Casimir bounds for spins 1/2 and 1 on a 10-site fragment of the body-centred cubic lattice

Sites 1, 2, 4, 7, 9, 10 have spin s = 1; sites 3, 5, 6, 8 have spin s = 1/2. H = Σ J Sᵢ·Sⱼ over 15 bonds:
J = 2 on 1–3, 2–5, 5–9
J = 1 on 1–2, 2–6, 2–7, 2–8, 3–6, 3–8, 4–7, 6–9, 6–10, 7–9, 8–9, 8–10
Bound E₀, the lowest of its 11,664 energies, by splitting H into solvable pieces.

Bounds are rounded outwards (lower ones down, upper ones up). Gaps, the slack and its shares come from the printed numbers.

If H is a sum of pieces, E₀ is at least the sum of their lowest eigenvalues. S(A) sums the spins on the sites A, so S(A)² = Σ s(s+1) + 2Σ Sᵢ·Sⱼ. Two such spins of sizes a and b, coupled to c (written a ⊗ b → c), have S(A)·S(B) = [c(c+1) − a(a+1) − b(b+1)]/2. Images are under (6 8).

Minimizing each bond, E₀ ≥ −4×1×(1 + 1) − 3×2×(1/2)×(1 + 1) − 6×(1/2)×(1 + 1) − 2×(1/2)×(1/2 + 1) = −21.5. That would need S₂·S(1,5,6,7,8) = −2×2 − 3×1 = −7, below its minimum −4.5.

A star is a site with some of its neighbours. A linear program shares the couplings among stars:
  S₃·S(1,6,8) ≥ −(1/2)×(2 + 1) = −1.5
  S₆·S(2,9,10) ≥ −(1/2)×(3 + 1) = −2; likewise S₈·S(2,9,10)
  S₇·S(2,4,9) ≥ −1×(3 + 1) = −4
  S₁·S(2,3) ≥ −1×(3/2 + 1) = −2.5
  2 S₅·S(2,9) ≥ −2×(1/2)×(2 + 1) = −3
Pairs in several pieces get their full J: 2×1 = 2 on 1–3 (and pairs equivalent by symmetry). So E₀ ≥ −1.5 − 2×2 − 4 − 2.5 − 3 = −15. Bicliques such as S(2,9)·S(5,6,7,8) gain nothing.

Any state's mean energy bounds E₀ from above. A collinear state with 2, 3, 4, 9, 10 down satisfies every bond and gives −7×1 − 6×0.5 − 2×0.25 = −10.5. In a coupled state Sᵢ acts as gᵢS(A) (projection theorem), with g = 1 at first. Joining A to B adds the energy K times the product S(A)·S(B), where K = Σ J gᵢgⱼ over the bonds between them:
  Align S(2,9) to 2: g = 1/2.
  Align S(6,8) to 1: g = 1/2.
  S(2,9) with S₅, 2 ⊗ 1/2 → 3/2: product (3.75 − 6 − 0.75)/2 = −1.5, K = 2×2×(1/2) = 2, energy −3; g scales by (6 − 1.5)/3.75 = 6/5 and −1/5.
  S(2,5,9) with S₄, 3/2 ⊗ 1 → 5/2: product (8.75 − 3.75 − 2)/2 = 1.5, K = 0, energy 0; g scales by (3.75 + 1.5)/8.75 = 3/5 and 2/5.
  S(2,4,5,9) with S₇, 5/2 ⊗ 1 → 3/2: product (3.75 − 8.75 − 2)/2 = −3.5, K = 2×1×(9/25) + 1×(2/5) = 1.12, energy −3.92; g scales by (8.75 − 3.5)/3.75 = 7/5 and −2/5.
  S(2,4,5,7,9) with S₃, 3/2 ⊗ 1/2 → 2: product (6 − 3.75 − 0.75)/2 = 0.75, K = 0, energy 0; g scales by (3.75 + 0.75)/6 = 3/4 and 1/4.
  S₁ with S(2,3,4,5,7,9), 1 ⊗ 2 → 1: product (2 − 2 − 6)/2 = −3, K = 1×(189/500) + 2×(1/4) = 0.878, energy −2.634; g scales by (2 − 3)/2 = −1/2 and 3/2.
  S(1…5,7,9) with S₁₀, 1 ⊗ 1 → 2: product (6 − 2 − 2)/2 = 1, K = 0, energy 0; g scales by 1/2 and 1/2.
  S(1…5,7,9,10) with S(6,8), 2 ⊗ 1 → 1: product (2 − 6 − 2)/2 = −3, K = 4×1×(567/2000)×(1/2) + 2×1×(3/16)×(1/2) + 2×1×(1/2)×(1/2) = 1.2545, energy −3.7635.
So E₀ ≤ −3 − 3.92 − 2.634 − 3.7635 = −13.3175, with S = 1.

method | certified E₀ | relative gap to −14.060
15 bonds | ≥ −21.500 | 53%
+ 70 stars | ≥ −15.000 | 6.7%
+ 24 bicliques | ≥ −15.000 | 6.7%
+ mixtures of S(A)², S(B)², S(A)·S(B) (0.9 s) | ≥ −15.000 | 6.7%
SDP, ⟨O†O⟩ ≥ 0 for O linear in the spins (37 moments, <0.1 s) | ≥ −24.197 | 72%
SDP, O quadratic (660 moments, 0.4 s) | ≥ −14.135 | 0.53%
collinear | ≤ −10.500 | 25%
coupled | ≤ −13.317 | 5.3%
diagonalization (blocks ≤ 530, 0.1 s) | −14.061 to −14.060 | 0

Uncertified ⟨Sᵢ·Sⱼ⟩, averaged over images, in the ground state (coupled state in brackets): −1.262 (−1.134) on 1–2, −0.917 (−0.750) on 1–3, −0.687 (−0.750) on 2–5, −0.571 (−0.425) on 2–6, −1.120 (−1.260) on 2–7, −0.235 (−0.281) on 3–6, −1.467 (−1.400) on 4–7, −0.767 (−0.750) on 5–9, −0.604 (−0.425) on 6–9, −0.709 (−0.750) on 6–10, −1.232 (−1.260) on 7–9. The last split's slack, −14.06 + 15 = 0.94, divides among its pieces by how far their means in that state (from unrounded correlations) exceed their minima:
piece | mean | minimum | share with images
S₁·S(2,3) | −2.18 | −2.5 | 34%
S₆·S(2,9,10) | −1.884 | −2 | 25%
S₇·S(2,4,9) | −3.818 | −4 | 19%
S₃·S(1,6,8) | −1.388 | −1.5 | 12%
2 S₅·S(2,9) | −2.908 | −3 | 10%

Diagonalization finds S = 1 for the ground state. It puts other total spins, led by 0, above −13.459, so at least 0.601 higher.